Ground-state bootstrap of three planar rotors with dipole-like coupling

The angles φⱼ have period 2π, and nⱼ = −i ∂/∂φⱼ has no cut-off. H = n₁² + n₂² + 2n₃² + V, with
  V = −3 cos(φ₁ + φ₂) − 3 cos(φ₁ + φ₃) − cos(φ₁ − φ₃) − cos(φ₁ − φ₂) − 3 cos(φ₂ + φ₃) − cos(φ₂ − φ₃).
Bound the ground energy E₀ on both sides.

Bounds are rounded outwards (lower ones down, upper ones up). Gaps and growth factors come from the printed numbers.

The ground state is invariant under (φ₁, φ₂, φ₃) → (−φ₁, −φ₂, −φ₃), (φ₁, φ₂, φ₃) → (φ₁ + π, φ₂ + π, φ₃ + π) and (φ₁, φ₂) → (φ₂, φ₁). For an angle θ, write i[H, θ] = 2κm with [θ, m] = i, and V′ = i[m, V]. The stationarity of m sin tθ is the recursion 2κt⟨m cos tθ m⟩ = ⟨V′ sin tθ⟩ − ½κt³⟨cos tθ⟩. For instance, at t = 1:
  θ = φ₁ + φ₂: κ = 2, m = 0.5n₁ + 0.5n₂, V′ = 3 sin(φ₁ + φ₂) + 1.5 sin(φ₁ + φ₃) + 0.5 sin(φ₁ − φ₃) + 1.5 sin(φ₂ + φ₃) + 0.5 sin(φ₂ − φ₃)
    ⟨m cos θ m⟩ = (6 − 4⟨cos(φ₁ + φ₂)⟩ + ⟨cos(φ₁ + φ₃)⟩ + 3⟨cos(φ₁ − φ₃)⟩ + ⟨cos(φ₂ + φ₃)⟩ + 3⟨cos(φ₂ − φ₃)⟩ − 6⟨cos(2φ₁ + 2φ₂)⟩ − 3⟨cos(2φ₁ + φ₂ + φ₃)⟩ − ⟨cos(2φ₁ + φ₂ − φ₃)⟩ − 3⟨cos(φ₁ + 2φ₂ + φ₃)⟩ − ⟨cos(φ₁ + 2φ₂ − φ₃)⟩)/16
  θ = φ₁ + φ₃: κ = 3, m = (n₁ + 2n₃)/3, V′ = (3 sin(φ₁ + φ₂) + 9 sin(φ₁ + φ₃) − sin(φ₁ − φ₃) + sin(φ₁ − φ₂) + 6 sin(φ₂ + φ₃) − 2 sin(φ₂ − φ₃))/3
    ⟨m cos θ m⟩ = (9 + ⟨cos 2φ₁⟩ + 2⟨cos(φ₁ + φ₂)⟩ − 9⟨cos(φ₁ + φ₃)⟩ + 6⟨cos(φ₁ − φ₂)⟩ + ⟨cos(φ₂ + φ₃)⟩ + 3⟨cos(φ₂ − φ₃)⟩ − ⟨cos 2φ₃⟩ − 3⟨cos(2φ₁ + φ₂ + φ₃)⟩ − 9⟨cos(2φ₁ + 2φ₃)⟩ − ⟨cos(2φ₁ − φ₂ + φ₃)⟩ − 6⟨cos(φ₁ + φ₂ + 2φ₃)⟩ − 2⟨cos(φ₁ − φ₂ + 2φ₃)⟩)/36

For a real periodic F, H is the local energy ε = (H exp F)/exp F plus a positive form in the operators ∂ⱼ − ∂ⱼF. Take
  F = 0.7 cos(φ₁ + φ₂) + 0.4 cos(φ₁ + φ₃) + 0.2 cos(φ₁ − φ₃) + 0.5 cos(φ₁ − φ₂) + 0.4 cos(φ₂ + φ₃) + 0.2 cos(φ₂ − φ₃)
  ∂₁F = −0.7 sin(φ₁ + φ₂) − 0.4 sin(φ₁ + φ₃) − 0.2 sin(φ₁ − φ₃) − 0.5 sin(φ₁ − φ₂)
  ∂₂F = −0.7 sin(φ₁ + φ₂) + 0.5 sin(φ₁ − φ₂) − 0.4 sin(φ₂ + φ₃) − 0.2 sin(φ₂ − φ₃)
  ∂₃F = −0.4 sin(φ₁ + φ₃) + 0.2 sin(φ₁ − φ₃) − 0.4 sin(φ₂ + φ₃) + 0.2 sin(φ₂ − φ₃)
  ε = −1.34 − 0.08 cos 2φ₁ − 1.92 cos(φ₁ + φ₂) − 2.14 cos(φ₁ + φ₃) − 0.78 cos(φ₁ − φ₃) − 0.4 cos(φ₁ − φ₂) − 0.08 cos 2φ₂ − 2.14 cos(φ₂ + φ₃) − 0.78 cos(φ₂ − φ₃) + 0.16 cos 2φ₃ + 0.49 cos(2φ₁ + 2φ₂) + 0.28 cos(2φ₁ + φ₂ + φ₃) + 0.14 cos(2φ₁ + φ₂ − φ₃) + 0.24 cos(2φ₁ + 2φ₃) + 0.06 cos(2φ₁ − 2φ₃) + 0.2 cos(2φ₁ − φ₂ + φ₃) + 0.1 cos(2φ₁ − φ₂ − φ₃) + 0.25 cos(2φ₁ − 2φ₂) + 0.28 cos(φ₁ + 2φ₂ + φ₃) + 0.14 cos(φ₁ + 2φ₂ − φ₃) + 0.32 cos(φ₁ + φ₂ + 2φ₃) + 0.08 cos(φ₁ + φ₂ − 2φ₃) + 0.16 cos(φ₁ − φ₂ + 2φ₃) + 0.16 cos(φ₁ − φ₂ − 2φ₃) + 0.1 cos(φ₁ − 2φ₂ + φ₃) + 0.2 cos(φ₁ − 2φ₂ − φ₃) + 0.24 cos(2φ₂ + 2φ₃) + 0.06 cos(2φ₂ − 2φ₃)
A sum of squares proves ε ≥ −6.68, so E₀ ≥ −6.68.

At level L, an operator O combines products of up to L of V's exponentials, and of up to L − 1 with one nⱼ. Every state has ⟨O†O⟩ ≥ 0, and the ground state is stationary and has ⟨O†[H, O]⟩ ≥ 0 too. The least and greatest ⟨H⟩ that they allow bound E₀, by exactly checked semidefinite duals. The gap is from the lower bound to the best trial energy, relative to the energy gained from V, −E₀ ≈ 5.79.

L | operators | lower, from ⟨O†O⟩ alone | lower | upper | gap | seconds
1 | 16 | −6.46 | −6.31 | none | 0.090 | 0.2
2 | 94 | −5.851 | −5.807 | −4.00 | 0.0028 | 6

Trial states give E₀ ≤ −5.69 (a product state) and E₀ ≤ −5.791 (all |nⱼ| ≤ 9). With constraints left out at level 2:

restriction | lower | distance from the best trial energy grows by
⟨O†[H, O]⟩ ≥ 0 only at level 1, stationarity kept | −5.848 | ×3.6
no product of two exponentials | −5.870 | ×4.9
no new operator uses φ₁ + φ₂ | −5.821 | ×1.9
no new operator uses φ₁ + φ₃ or φ₂ + φ₃ | −5.837 | ×2.9
no new operator uses φ₁ − φ₃ or φ₂ − φ₃ | −5.815 | ×1.5

The constraints bound other means too. The last two columns are uncertified.

mean of | certified at level 2, with ⟨H⟩ ≤ the trial energy | an optimum of ⟨O†O⟩ ≥ 0 at level 1 | product state
cos(φ₁ − φ₂) | [0.695, 0.714] | 0.71 | 0.74
cos(φ₁ + φ₂) | [0.752, 0.765] | 0.76 | 0.74
cos(φ₁ − φ₃) | [0.651, 0.666] | 0.66 | 0.70
cos(φ₁ + φ₃) | [0.710, 0.721] | 0.72 | 0.70
n₁² | [0.807, 0.846] | 0.64 | 0.85
n₁n₂ | [0.092, 0.128] | 0.11 | 0 within 10⁻⁴
n₃² | [0.566, 0.594] | 0.46 | 0.59

The harmonic approximation min V + ½Σω, with min V ≈ −12 and ω ≈ 3.46, 4, 6, gives −5.27, which is provably too high.